A moment hierarchy for spins 2 on a closed ladder of 6 rungs with crossed diagonals

All 12 sites have spin s = 2. H = Σ J Sᵢ·Sⱼ over 30 bonds:
J = 4 on 1–8, 1–12, 2–7, 2–9, 3–8, 3–10, 4–9, 4–11, 5–10, 5–12, 6–7, 6–11
J = 2 on 1–7, 2–8, 3–9, 4–10, 5–11, 6–12
J = −1 on 1–2, 1–6, 2–3, 3–4, 4–5, 5–6, 7–8, 7–12, 8–9, 9–10, 10–11, 11–12
It has 2.4×10⁸ states and 24 site symmetries. Enclose its ground-state energy E₀.

Bounds are rounded outwards (lower ones down, upper ones up). Gaps and percentages come from the printed bounds.

Luttinger–Tisza. The matrix J has det(x − J) = (x + 12)(x + 7)²(x + 4)(x + 1)²(x − 3)²(x − 5)²(x − 8)². Its lowest eigenvalue is −12, so J + μ ⪰ 0 for μ = 12. Then H + ½Σ μSᵢ² is a sum of squares, and E₀ ≥ −½Σ μ s(s+1) = −½(12×12×6) ≥ −432.00. With s² instead, unentangled states have ⟨H⟩ ≥ −288.00.

Or split H into solvable pieces and their symmetry images, and add up the minima. S(A) sums the spins on the sites A:
  S₁·S(7,8,12) ≥ −2×(6 + 1) = −14 [12 images]
  S₁·S(8,12) ≥ −2×(4 + 1) = −10 [12 images]
  −S₁·S₂ ≥ −2×2 = −4 [12 images]
Pairs in several pieces get their full J: 2×1 = 2 on 1–7; 4×1 = 4 on 1–8 (and pairs equivalent by symmetry). So E₀ ≥ −12×14 − 12×10 − 12×4 = −336. Luttinger–Tisza's optimum would make S₁·S(7,8,12) ≈ −18.0, below its minimum.

From above, couple spins of sizes a and b to c (a ⊗ b → c), step by step. In a coupled state Sᵢ acts as gᵢS(A) (projection theorem), with g = 1 at first. Joining A to B adds the energy K times the product S(A)·S(B), where K = Σ J gᵢgⱼ over the bonds between them:
  Align S(1…6) to 12: g = 1/6, inner bonds −6×1×4 = −24.
  Align S(7…12) to 12: g = 1/6, inner bonds −6×1×4 = −24.
  S(1…6) with S(7…12), 12 ⊗ 12 → 0: product (0 − 156 − 156)/2 = −156, K = 6×2×(1/6)×(1/6) + 12×4×(1/6)×(1/6) = 5/3, energy −260.
So E₀ ≤ −2×24 − 260 = −308, with S = 0.

Matrix-product states of spin 0 keeping 10, 30, 100 and 300 multiplets (6 s) certify E₀ ≤ −317.16, −319.08, −319.166 and −319.166. From below, minimize ⟨H⟩ over moments that obey ⟨O†O⟩ ≥ 0 for O in a growing span of operators, and two commutator conditions that any ground state meets. Quadratics are Sᵢ·Sⱼ, Sᵢ×Sⱼ and the symmetric traceless tensors SᵢᵃSⱼᵇ (also with i = j). Gaps are relative to the best trial energy, −319.166:
  the identity and the 12 spins, which is Luttinger–Tisza with the best μ (7 moments, <0.1 s): E₀ ≥ −432.00, gap 35%
  + quadratics on the 30 bonds (89 moments, <0.1 s): E₀ ≥ −321.16, gap 0.62%
  + quadratics on 54 pairs within distance 2 (133 moments, 0.1 s): E₀ ≥ −319.90, gap 0.23%
  + quadratics on all 66 pairs (135 moments, 0.2 s): E₀ ≥ −319.73, gap 0.18%
  + ⟨[H, Sᵢ·Sⱼ×Sₖ]⟩ = 0 (135 moments, <0.1 s): E₀ ≥ −319.72, gap 0.17%
  + ⟨[O†, [H, O]]⟩ ≥ 0 (135 moments, 0.5 s): E₀ ≥ −319.56, gap 0.12%
  + Sᵢ(Sⱼ·Sₖ) and Sᵢ·Sⱼ×Sₖ on connected sites (1261 moments, 4 s): E₀ ≥ −319.185, gap 0.0060%
So −26.5988 ≤ E₀/12 ≤ −26.5971. Entanglement gains at least −288 + 319.166 = 31.166, and the enclosure's width, 0.019, is 0.061% of that.

The quadratics gain 112.27 in reaching −319.73. That bound falls to −328.25 (8% of the gain lost) without Sᵢ·Sⱼ, falls to −387.83 (61% of the gain lost) without Sᵢ×Sⱼ and barely changes without the tensors.

Uncertified mean ⟨Sᵢ·Sⱼ⟩ in the last relaxation (trial state in brackets):
  distance 1: 3.84 (3.85) on 12 pairs like 1–2, −4.31 (−4.31) on 6 pairs like 1–7, −4.61 (−4.61) on 12 pairs like 1–8
  distance 2: 3.80 (3.80) on 12 pairs like 1–3, −3.82 (−3.82) on 12 pairs like 1–9
  distance 3: 3.67 (3.67) on 6 pairs like 1–4, −3.77 (−3.78) on 6 pairs like 1–10
The pieces' gap of 5.3% arises as the trial state's unrounded correlations give S₁·S(7,8,12) ≈ −13.53 against −14, S₁·S(8,12) ≈ −9.22 against −10 and −S₁·S₂ ≈ −3.85 against −4.

With ⟨H⟩ at most the trial energy, quadratics and commutators certify that in any ground state ⟨Sᵢ·Sⱼ⟩, averaged over the 12 pairs like 1–2, is in [3.81, 3.86], out of [−6, 4]. Likewise S(S+1) ≤ 0.6, so the total spin is 0. As no loop is frustrated, Lieb–Mattis agrees.